Glauber dynamics of the hard-core gas on the stack of kagome layers

Every site of the stack of kagome layers (each site has 4 in-plane bonds and 2 interlayer bonds) has a particle (●) or none (○). A configuration's weight has a factor 0 per bond with both ends occupied and 1/8 per particle. At rate 1 each site is redrawn given the rest. Bound the generator's least nonzero decay rate Δ, for all large periodic systems whose sides are multiples of 6 cells.

All bounds and ranges are rounded outwards (lower limits down, upper ones up). The percentage width comes from the printed bounds.

Dobrushin's bound. A one-site difference between two coupled copies heals at rate 1. It spreads to a neighbour no faster than its influence, the total variation by which it changes that neighbour's law. So Δ ≥ 1 − Σ influence. Throughout, outside neighbours are treated as independent, even if shared or adjacent, which only adds cases. A site's law, as one neighbour (the partner) changes, with one row for each value of its odds:
other neighbours | odds ●:○ without the partner | P(●) if the partner is ●, ○ | influence
in-plane bond:
in-plane ●●●, interlayer ●● | 0:1 | 0, 0 | 0
in-plane ○○○, interlayer ○○ | 1:8 | 0, 1/9 | 1/9
interlayer bond:
in-plane ●●●●, interlayer ● | 0:1 | 0, 0 | 0
in-plane ○○○○, interlayer ○ | 1:8 | 0, 1/9 | 1/9
Here 1 − (4·1/9 + 2·1/9) gives Δ ≥ 1/3.

Pairs. Minus the generator is a sum H of projectors hₓ = 1 − (conditional average over site x), which commute unless adjacent, so H² ≥ H + Σ{h,h′} over bonds. Also {h,h′} ≥ −c(h + h′), with c the two sites' maximal correlation given the rest. The largest distinct values:
bond | their odds without each other | joint weights | c²
in-plane | 1:8, 1:8 | [[0,1], [1,8]] | 1²/(1·9·1·9) = 1/81
interlayer | 1:8, 1:8 | [[0,1], [1,8]] | 1²/(1·9·1·9) = 1/81
So the largest c on each bond equals the largest influence, and this gains nothing on Dobrushin.

Clusters. A semidefinite program shares the products in H² among the bonds and the connected sets of k sites, so that each set's Σb{h,h′} + Σah is ≥ 0 for every boundary. Then Δ ≥ 1 − Σa, summed over the sets that contain a site.
k | shapes | boundary cases | Δ ≥ (each a constant) | Δ ≥ (each a depends on the neighbours) | unknowns in the latter | seconds
2 | 2 | 4 | 0.333 | 0.333 | 2 | 0.01
3 | 4 | 24 | 0.567 | 0.567 | 18 | 0.03
4 | 11 | 120 | 0.583 | 0.583 | 78 | 0.2
5 | 31 | 769 | 0.593 | 0.593 | 369 | 3
Without the positive products of non-neighbours, k = 5 gives 0.563.

Upper bound. Δ ≤ ⟨H²⟩/⟨H⟩ for any test function. Take Σεₓuₓ, with u = 1, 0 on ●, ○ and ε having phases in multiples of π/3 whose differences have mean cosine −1/2 on in-plane bonds and −1 on interlayer bonds (averaging over the pattern's symmetric images gives every such bond that mean). With dₓ = hₓuₓ, the ratio is 1 + 2Σ_bonds Re(ε*ε′)⟨dd′⟩/Σ_sites |ε|²⟨d²⟩. Each average lies between its extremes over all boundary conditions of a surrounding patch:
patch | ⟨d²⟩ | ⟨dd′⟩ in-plane | ⟨dd′⟩ interlayer | Δ ≤
12 sites (0.03 s) | 0.0528 to 0.0988 | 0.00392 to 0.00988 | 0.00362 to 0.00988 | 0.848
14 sites (0.05 s) | 0.0528 to 0.0988 | 0.00392 to 0.00988 | 0.00362 to 0.00988 | 0.848
20 sites (2 s) | 0.0528 to 0.0864 | 0.00392 to 0.00988 | 0.00362 to 0.00988 | 0.826
Per cell, the last is 1 + (−6·0.00392 − 6·0.00362)/(3·0.0864). So 0.593 ≤ Δ ≤ 0.826, a width of 28% of the upper bound.